Handy–Bessis bounds for the potential −1/r − 0.25r + r² (two dimensions, ℓ = 0)

A particle in two dimensions has H = p² + V(r), with V = −1/r − 0.25r + r² and ħ = 2m = 1. Its angular momentum is ℓ = 0. Bound the lowest level of this sector, E₀.

Bounds, including derived ones, are rounded outwards (lower ones down, upper ones up). Widths come from the printed numbers.

The reduced radial function u obeys −u″ + Uu = Eu, with U = −0.25r⁻² − r⁻¹ − 0.25r + r², and vanishes at the origin like √r. The lowest state has no node, so μₜ = ∫rᵗ Gu dr, with G = √r, are the moments of a positive measure. For a test function Gh, (H − E)Gh = GR with
  R = −h″ − r⁻¹h′ + (r² − 0.25r − r⁻¹ − E)h.
At E = E₀, ∫GRu dr = 0. Taking h = rᵗ gives
  μₜ₊₂ − 0.25μₜ₊₁ − Eμₜ − μₜ₋₁ − t²μₜ₋₂ = 0
With μ₀ = 1, in terms of E, μ₁ and μ₋₁,
  μ₂ = E + 0.25μ₁ + μ₋₁
  μ₃ = (16 + 4E + μ₁ + 16Eμ₁ + 20μ₋₁)/16
  μ₄ = (272 + 4E + 64E² + 65μ₁ + 32Eμ₁ + 20μ₋₁ + 64Eμ₋₁)/64
  μ₅ = (272 + 516E + 128E² + 2433μ₁ + 48Eμ₁ + 256E²μ₁ + 276μ₋₁ + 384Eμ₋₁)/256

Their Hankel matrix must be positive, also when weighted by r⁻¹. For instance,
  μ₂ − μ₁² = E + 0.25μ₁ + μ₋₁ − μ₁² ≥ 0
  μ₁μ₃ − μ₂² = −E² + μ₁ − 0.25Eμ₁ − 2Eμ₋₁ + Eμ₁² + 0.75μ₁μ₋₁ − μ₋₁² ≥ 0
Where that fails, some h has R > 0, which the integral above forbids at E₀. At E = −2,
  h = r² − 3r + 2.94
  h′ = 2r − 3
  h″ = 2
  R = r⁴ − 3.25r³ + 5.69r² − 7.735r + 4.88 + 0.06r⁻¹
R is positive for r > 0, with minimum 0.17 at r ≈ 1.40. As h > 0 too, the local energy E + R/h exceeds E, and E₀ > −2 (Barta).
At E = −0.3,
  h = r⁴ − 36r² + 125.8r − 127.2
  h′ = 4r³ − 72r + 125.8
  h″ = 12r² − 72
  R = r⁶ − 0.25r⁵ − 35.7r⁴ + 133.8r³ − 185.45r² + 105.54r − 19.96 + 1.4r⁻¹
R is positive for r > 0, with minimum 0.20 at r ≈ 1.10. Here h changes sign at r ≈ 2.34. Kept only where h < 0, so that hR < 0, the test function is a trial state of energy below E, so E₀ < −0.3.
The table has the best bounds found as more moments are used, each with an exactly checked h. Diagonalization guides the search for E. The interval's width is relative to the first excitation energy in this sector, E₁ − E₀ ≈ 4.60.

moments up to | matrix size | E₀ | width | seconds
r² | 2 | none | — | 0.02
r⁴ | 3 | ≥ −1.6 | — | 0.04
r⁶ | 4 | [−0.49, −0.31] | 0.039 | 0.04
r⁸ | 5 | [−0.406, −0.328] | 0.017 | 0.05
r¹⁰ | 6 | [−0.3748, −0.366] | 0.0019 | 0.05
r¹² | 7 | [−0.3746, −0.37330] | 2.8×10⁻⁴ | 0.07
r¹⁴ | 8 | [−0.37358, −0.37335] | 5.0×10⁻⁵ | 0.08
r¹⁶ | 9 | [−0.373506, −0.373488] | 3.9×10⁻⁶ | 0.09
r²⁰ | 11 | [−0.37349852, −0.37349792] | 1.3×10⁻⁷ | 0.1

With moments up to r⁶: without the matrix weighted by r⁻¹, only E₀ ≥ −0.49 is found. Any positive factor may multiply both the measure and the test function, which changes the recursion. With moments up to r⁶, and factors scaled to the diagonalized state's size:

factor | E₀ | width
exp(−0.6r) | [−0.46, −0.28] | 0.039
exp(−1.5r) | [−0.404, −0.27] | 0.029
exp(−4r) | [−0.52, 0.4] | 0.20
exp(−0.3r²) | [−0.47, −0.21] | 0.057
exp(−r²) | ≤ −0.327 | —
exp(−2r²) | ≤ −0.008 | —

With the factor exp(−1.5r),
  R = −h″ + (3 − r⁻¹)h′ + (r² − 0.25r − 2.25 + 0.5r⁻¹ − E)h
  μₜ₊₂ − 0.25μₜ₊₁ − [2.25 + E]μₜ + 0.5(6t + 1)μₜ₋₁ − t²μₜ₋₂ = 0
At E = −0.42,
  h = r⁴ − 4.3r³ + r² + 6.5r + 14.3
  h′ = 4r³ − 12.9r² + 2r + 6.5
  h″ = 12r² − 25.8r + 2
  R = r⁶ − 4.55r⁵ + 0.245r⁴ + 26.619r³ − 46.005r² + 29.73r − 7.419 + 0.65r⁻¹
R is positive for r > 0, with minimum 0.13 at r ≈ 0.222. Also h > 0, so E₀ > −0.42.
At E = −0.37,
  h = r⁶ − 7r⁵ + 10r⁴ + 14.2r³ + 4.7r² − 57.36r − 114.34
  h′ = 6r⁵ − 35r⁴ + 40r³ + 42.6r² + 9.4r − 57.36
  h″ = 30r⁴ − 140r³ + 120r² + 85.2r + 9.4
  R = r⁸ − 7.25r⁷ + 9.87r⁶ + 43.36r⁵ − 162.15r⁴ + 214.769r³ − 133.936r² + 39.1718r − 4.6008 + 0.19r⁻¹
R is positive for r > 0, with minimum 0.019 at r ≈ 0.571. Here h changes sign at r ≈ 3.36, so E₀ < −0.37.

moments up to | E₀ with this factor | width | seconds
r² | ≥ −1.3 | — | 0.02
r⁴ | [−0.74, −0.02] | 0.16 | 0.03
r⁶ | [−0.404, −0.27] | 0.029 | 0.03
r⁸ | [−0.387, −0.3708] | 0.0035 | 0.04
r¹⁰ | [−0.37373, −0.3716] | 4.6×10⁻⁴ | 0.05
r¹² | [−0.37373, −0.373464] | 5.8×10⁻⁵ | 0.06
r¹⁴ | [−0.373506, −0.373474] | 7.0×10⁻⁶ | 0.07
r¹⁶ | [−0.3735006, −0.3734972] | 7.4×10⁻⁷ | 0.09
r²⁰ | [−0.37349837, −0.37349833] | 8.7×10⁻⁹ | 0.1

E₀ is concave in the coefficient of r⁻¹ in V, with slope ⟨r⁻¹⟩. The same method gives E₀ ≥ −0.4274088 at −1.02 and E₀ ≥ −0.3200983 at −0.98. The chords to E₀ ≤ −0.37349833 at −1 put ⟨r⁻¹⟩ in [2.670, 2.696], and diagonalization gives 2.683.

Perturbation theory about the Coulomb potential −1.5/r, whose lowest state is √r exp(−1.5r), multiplies that state by 1 + h₁ + h₂ + …, with
  h₁ = (36r − 9r² − 8r³)/72
  h₂ = (54300r² − 18880r³ − 8595r⁴ + 9936r⁵ + 2880r⁶)/466560
Its partial sums, of the terms as rounded, compare with the best bounds on E₀ as follows.

order | energy term | sum | (sum − nearer bound)/(E₁ − E₀)
0 and 1 | −0.25 | −0.2500 | 0.027
2 | −419/1944 ≈ −0.2155 | −0.4655 | −0.020
3 | ≈ 0.4311 | −0.0344 | 0.074
4 | ≈ −2.4991 | −2.5335 | −0.47
5 | ≈ 22.0117 | 19.4782 | 4.3
6 | ≈ −269.6021 | −250.1239 | −54

Let E* be the lowest level for ℓ = 1. With test functions r^(3/2) exp(−1.5r) h,
  R = −h″ + (3 − 3r⁻¹)h′ + (r² − 0.25r − 2.25 + 3.5r⁻¹ − E)h
  μₜ₊₂ − 0.25μₜ₊₁ − [2.25 + E]μₜ + 0.5(6t + 7)μₜ₋₁ − t(t + 2)μₜ₋₂ = 0
  μ₂ = 2.25 + E + 0.25μ₁ − 3.5μ₋₁
  μ₃ = (−95 + 4E + 37μ₁ + 16Eμ₁ + 34μ₋₁)/16
  μ₄ = (741 + 292E + 64E² − 535μ₁ + 32Eμ₁ − 470μ₋₁ − 224Eμ₋₁)/64
At E = 2.7,
  h = r⁴ − 5.6r³ + 7r² + 2.4r + 5.76
  h′ = 4r³ − 16.8r² + 14r + 2.4
  h″ = 12r² − 33.6r + 14
  R = r⁶ − 5.85r⁵ + 3.45r⁴ + 43.87r³ − 123.49r² + 137.18r − 68.912 + 12.96r⁻¹
R is positive for r > 0, with minimum 0.035 at r ≈ 1.32. Also h > 0, so E* > 2.7.
At E = 2.78,
  h = r⁶ − 8.5r⁵ + 22r⁴ − 11r³ − 44.4r − 33.7
  h′ = 6r⁵ − 42.5r⁴ + 88r³ − 33r² − 44.4
  h″ = 30r⁴ − 170r³ + 264r² − 66r
  R = r⁸ − 8.75r⁷ + 19.095r⁶ + 47.755r⁵ − 313.16r⁴ + 649.43r³ − 688.1r² + 396.757r − 119.089 + 15.25r⁻¹
R is positive for r > 0, with minimum 0.14 at r ≈ 0.909. Here h changes sign at r ≈ 3.32, so E* < 2.78.
Moments up to r²⁰ put E* in [2.76370881, 2.76370936], and E* − E₀ in [3.13720714, 3.13720773].